Casimir inequalities for the spin-(5/2, ½) Heisenberg cross-coupled ladder

Each cell n ∈ ℤ has spins aₙ and bₙ of lengths 5/2 and ½ (ħ = 1), and

H = Σₙ [aₙ·aₙ₊₁ + bₙ·bₙ₊₁ + aₙ·bₙ + aₙ·bₙ₊₁ + bₙ·aₙ₊₁].

Bound the ground-state energy per cell, e, in exact rationals by adding angular momenta.

Bounds are rounded outwards (lower ones down, upper ones up), but a fraction's decimal after ≈ is rounded to the nearest. The gap and percentages come from the printed bounds, and the one after “at most” is rounded up.

Averaged over n, let x = ⟨aₙ·aₙ₊₁⟩, y = ⟨bₙ·bₙ₊₁⟩, z = ⟨aₙ·bₙ⟩ and u = ⟨aₙ·bₙ₊₁ + bₙ·aₙ₊₁⟩/2, so that e = x + y + z + 2u. A block here is two groups of spins, with one coupling inside each and one between them. The pairs in a group of total length A add up to [A(A + 1) − Σs(s + 1)]/2, and groups of lengths A ≥ B have a scalar product in [−B(A + 1), AB]. A block's lowest level, averaged over its images under the lattice's symmetries, is a linear inequality on the means, and a linear program combines these.

Single bonds give x ≥ −35/4, y ≥ −3/4, z ≥ −7/4 and u ≥ −7/4, so e ≥ −35/4 − 3/4 − 7/4 − 7/2 = −59/4 = −14.75.

Blocks of three spins:
- a₂·(a₁ + a₃) ≥ −5/2×(5 + 1), so x ≥ −15/2 (the last optimum had −35/4).
- With a₁ + a₂ of length 0, 1, 2, 3, 4 or 5, 4 b₁·(a₁ + a₂) + a₁·a₂ is at least −35/4, −47/4, −47/4, −43/4, −35/4 or −23/4, so x + 4z + 4u ≥ −47/4 (was −91/4).
- With a₂ + b₂ of length 2 or 3, 6 b₁·(a₂ + b₂) + a₂·b₂ is at least −9 − 7/4 = −43/4 or −12 + 5/4 = −43/4, so 6y + z + 6u ≥ −43/4 (was −67/4).
- b₂·(a₁ + a₃) ≥ −½×(5 + 1), so u ≥ −3/2 (was −7/4).
Then e = (19/24)x + (5/24)(x + 4z + 4u) + (1/6)(6y + z + 6u) + (1/6)u ≥ −95/16 − 235/96 − 43/24 − 1/4 = −1001/96 ≈ −10.4271. An optimal point is x = −15/2, y = −35/96, z = 7/16, u = −3/2.

Blocks of four spins:
- With a₂ + b₂ of length 2 or 3, (a₁ + a₃)·(a₂ + b₂) + 2 a₂·b₂ is at least −12 − 7/2 = −31/2 or −18 + 5/2 = −31/2, so x + z + u ≥ −31/4 (was −137/16).
- b₂·(a₁ + b₁ + a₃) ≥ −½×(11/2 + 1), so y + 2u ≥ −13/4 (was −323/96).
- b₂·(b₁ + a₃ + b₃) ≥ −½×(7/2 + 1), so 2y + u ≥ −9/4.
Then e = (x + z + u) + (1/3)(y + 2u) + (1/3)(2y + u) ≥ −31/4 − 13/12 − 3/4 = −115/12 ≈ −9.5833. An optimal point is x = −143/20, y = −5/12, z = 49/60, u = −17/12.

Blocks of five spins:
- With a₂ + b₂ of length 2 or 3, 6 (a₂ + b₂)·(a₁ + b₁ + a₃) + 13 a₂·b₂ is at least −78 − 91/4 = −403/4 or −117 + 65/4 = −403/4, so 12x + 6y + 13z + 18u ≥ −403/4 (was −6191/60).
- a₂·(a₁ + b₁ + a₃ + b₃) ≥ −5/2×(6 + 1), so x + u ≥ −35/4.
- b₂·(a₁ + b₁ + a₃ + b₃) ≥ −½×(6 + 1), so y + u ≥ −7/4 (was −11/6).
Then e = (1/13)(12x + 6y + 13z + 18u) + (1/13)(x + u) + (7/13)(y + u) ≥ −31/4 − 35/52 − 49/52 = −487/52 ≈ −9.3654. An optimal point is x = −15/2, y = −1/2, z = 59/52, u = −5/4.

Blocks of six spins:
- With a₂ + b₂ of length 2 or 3, 3 (a₂ + b₂)·(a₁ + b₁ + a₃ + b₃) + 7 a₂·b₂ is at least −42 − 49/4 = −217/4 or −63 + 35/4 = −217/4, so 6x + 6y + 7z + 12u ≥ −217/4 (was −2863/52).
Then e = (1/7)(6x + 6y + 7z + 12u) + (1/7)(x + u) + (1/7)(y + u) ≥ −31/4 − 5/4 − 1/4 = −37/4 = −9.25. An optimal point is x = −15/2, y = −1/2, z = 5/4, u = −5/4.

All two-group blocks of up to six among seven consecutive spins (ordered a₁, b₁, a₂, …), with 10 unknowns, stay at −37/4.

From above, take products of blocks in which two groups at full length are coupled to their least total spin. The projection theorem gives the moments, and a bond between blocks has their product. Periods of 1, 2, 3 and 4 cells were searched.
- Single spins, repeated every two cells: point a₁, b₁ up and a₂, b₂ down. Then x = −25/4, y = −1/4, z = 5/4 and u = −5/4, so e ≤ −31/4 = −7.75.
- Pairs: nothing lower was found.
- Up to four spins, repeated every four cells: couple a₁ + b₁ + a₃ (spin 11/2) with b₂ to total spin 5, pointing up, so that, for example, ⟨b₁·b₂⟩ = −13/44, ⟨a₁·b₂⟩ = −65/44, ⟨bᶻ₁⟩ = 65/132, ⟨aᶻ₁⟩ = 325/132 and ⟨bᶻ₂⟩ = −5/12; couple a₂ + a₄ + b₄ (spin 11/2) with b₃ to total spin 5, pointing down, so that, for example, ⟨a₂·b₃⟩ = −65/44, ⟨b₃·b₄⟩ = −13/44, ⟨aᶻ₂⟩ = −325/132, ⟨bᶻ₄⟩ = −65/132 and ⟨bᶻ₃⟩ = 5/12. Then x = −105625/17424, y = (−2×13/44 − 25/144 − 4225/17424)/4 = −8773/34848, z = (2×5/4 + 2×1625/1584)/4 = 3605/3168 and u = (−4×21125/17424 − 4×65/44)/8 = −46865/34848, so e ≤ −4153/528 ≈ −7.8655.

Numerically, locally translation-invariant density matrices on 7 spins certify e ≥ −9.25001 (0.9 s for the best cluster tried), and a matrix-product state of bond dimension 32 certifies e ≤ −8.871 (2 s). The gap between the rational bounds −37/4 and −4153/528 is 1.38, about 16% of |e| ≈ 8.871. By the numerical bounds, the rational lower bound's own error is at most 28% of that gap.

The matrix-product state has x = −7.029, y = −0.281, z = 1.250 and u = −1.406 (uncertified). Its excess over −37/4, which includes its own error, is the sum of each inequality's slack times its multiplier:

inequality | slack | multiplier | product
6x + 6y + 7z + 12u ≥ −217/4 | 2.268 | 1/7 | 0.324
x + u ≥ −35/4 | 0.315 | 1/7 | 0.045
y + u ≥ −7/4 | 0.063 | 1/7 | 0.009

These products, from the rounded means, add up to 0.378.

With coupling J on the u bonds, e = x + y + z + 2Ju. Other blocks then matter too:
- a₂·(a₁ + b₂ + a₃) ≥ −5/2×(11/2 + 1), so 2x + z ≥ −65/4.
- b₂·(b₁ + a₂ + b₃) ≥ −½×(7/2 + 1), so 2y + z ≥ −9/4.
- b₂·(b₁ + b₃) ≥ −½×(1 + 1), so y ≥ −1/2.

J | optimal x, y, z, u | e ≥
0 to 1/2 | −15/2, −1/2, −5/4, 1 | −37/4 + 2J
1/2 to 6/7 | −15/2, −1/2, 13/20, −9/10 | −147/20 − (9/5)J
6/7 to 1 | −15/2, −1/2, 5/4, −5/4 | −27/4 − (5/2)J
1 to 4 | −29/4, −1/4, 5/4, −3/2 | −25/4 − 3J